Handy–Bessis bounds for a planar rotor in the potential −12 sin 2φ + 2 cos 3φ + sin 3φ

A planar rotor has H = n² + V in units of its rotational constant, with V = −12 sin 2φ + 2 cos 3φ + sin 3φ and n = −i d/dφ on functions of period 2π. V has a local minimum of −13.1 at φ ≈ 0.897; a local minimum of −11.8 at φ ≈ −2.50; a local maximum of 9.96 at φ ≈ −0.714; a local maximum of 14.2 at φ ≈ 2.32. Bound the lowest level, E₀.

Bounds, including derived ones, are rounded outwards (lower ones down, upper ones up). Widths come from the printed numbers.

The lowest state has no node, so cₜ = ∫ψ cos tφ dφ and sₜ = ∫ψ sin tφ dφ are the moments of a positive measure. For a test function h, (H − E)h = R with
  R = −h″ + (−12 sin 2φ + 2 cos 3φ + sin 3φ − E)h.
At E = E₀, ∫Rψ dφ = 0. Taking h = cos tφ and sin tφ gives
  cₜ₊₃ + [t² − E]cₜ + cₜ₋₃ + 0.5sₜ₊₃ − 6sₜ₊₂ + 6sₜ₋₂ − 0.5sₜ₋₃ = 0
  −0.5cₜ₊₃ + 6cₜ₊₂ − 6cₜ₋₂ + 0.5cₜ₋₃ + sₜ₊₃ + [t² − E]sₜ + sₜ₋₃ = 0
With c₀ = 1, in terms of E, c₁, s₁, c₂, s₂ and c₃,
  s₃ = E + 12s₂ − 2c₃
  s₄ = 2.4E + 4.4c₁ + 0.4Ec₁ + 1.6s₁ + 0.8Es₁ − 0.8c₂ + 29.4s₂ − 9.6c₃
  c₄ = 4.8E − 3.2c₁ + 0.8Ec₁ + 5.2s₁ − 0.4Es₁ − 0.6c₂ + 56.8s₂ − 7.2c₃
  s₅ = 4.8 − 17.28E + 25.12c₁ − 2.88Ec₁ − 20.52s₁ + 3.84Es₁ − 0.64c₂ + 0.4Ec₂ − 205.28s₂ + 0.8Es₂ + 11.52c₃
  c₅ = −2.4 + 23.04E + 12.84c₁ + 3.84Ec₁ + 19.36s₁ + 2.88Es₁ − 8.48c₂ + 0.8Ec₂ + 279.04s₂ − 0.4Es₂ − 63.36c₃

Their Toeplitz matrix must be positive. Where that fails, some h has R > 0, which the integral above forbids at E₀. At E = −11,
  h = 50 − 30 cos φ − 30 sin φ + 30 sin 2φ − cos 3φ
  h″ = 30 cos φ + 30 sin φ − 120 sin 2φ + 9 cos 3φ
  R = 369 − 165 cos φ − 216 sin φ − 45 cos 2φ − 135 sin 2φ − 100 cos 3φ + 230 sin 3φ + 165 cos 4φ − 45 sin 4φ − 15 cos 5φ + 36 sin 5φ − cos 6φ − 0.5 sin 6φ
R is positive, with minimum 4.3 at φ ≈ 0.908. As h > 0 too, the local energy E + R/h exceeds E, and E₀ > −11 (Barta).
The table has the best bounds found as more moments are used, each with an exactly checked h. Diagonalization guides the search for E. The interval's width is relative to the first excitation energy, E₁ − E₀ ≈ 0.824.

moments up to | matrix size | E₀ | width | seconds
harmonic 4 | 5 | [−12.70, 10.49] | 28 | 0.03
harmonic 6 | 7 | [−10.06, 0.06] | 12 | 0.03
harmonic 8 | 9 | [−8.38, −6.56] | 2.2 | 0.05
harmonic 10 | 11 | [−8.017, −7.92] | 0.12 | 0.1
harmonic 12 | 13 | [−7.9812, −7.9726] | 0.010 | 0.2
harmonic 14 | 15 | [−7.97733, −7.97671] | 7.5×10⁻⁴ | 0.2
harmonic 16 | 17 | [−7.977039, −7.977004] | 4.2×10⁻⁵ | 0.3
harmonic 20 | 21 | [−7.977021671, −7.977021613] | 7.0×10⁻⁸ | 0.6

Let E* be the lowest level for V = −6 sin 2φ + 2 cos 3φ + sin 3φ. With test functions h,
  R = −h″ + (−6 sin 2φ + 2 cos 3φ + sin 3φ − E)h
  cₜ₊₃ + [t² − E]cₜ + cₜ₋₃ + 0.5sₜ₊₃ − 3sₜ₊₂ + 3sₜ₋₂ − 0.5sₜ₋₃ = 0
  −0.5cₜ₊₃ + 3cₜ₊₂ − 3cₜ₋₂ + 0.5cₜ₋₃ + sₜ₊₃ + [t² − E]sₜ + sₜ₋₃ = 0
  s₃ = E + 6s₂ − 2c₃
  s₄ = 1.2E + 2c₁ + 0.4Ec₁ + 0.4s₁ + 0.8Es₁ − 0.8c₂ + 7.8s₂ − 4.8c₃
  c₄ = 2.4E − 2c₁ + 0.8Ec₁ + 2.8s₁ − 0.4Es₁ − 0.6c₂ + 13.6s₂ − 3.6c₃
At E = −5,
  h = 32.5 − 25 cos φ − 22.5 sin φ + 20 sin 2φ − cos 3φ − 3 sin 3φ
  h″ = 25 cos φ + 22.5 sin φ − 80 sin 2φ + 9 cos 3φ + 27 sin 3φ
  R = 100 − 63.5 cos φ − 83 sin φ − 36.25 cos 2φ − 5 sin 2φ − 16.5 cos 3φ + 65.5 sin 3φ + 46.25 cos 4φ − 35 sin 4φ − 19 cos 5φ + 23 sin 5φ + 0.5 cos 6φ − 3.5 sin 6φ
R is positive, with minimum 0.31 at φ ≈ 0.913. Also h > 0, so E* > −5.
Moments up to harmonic 20 put E* in [−3.400575816, −3.400575793], and E* − E₀ in [4.576445797, 4.576445878].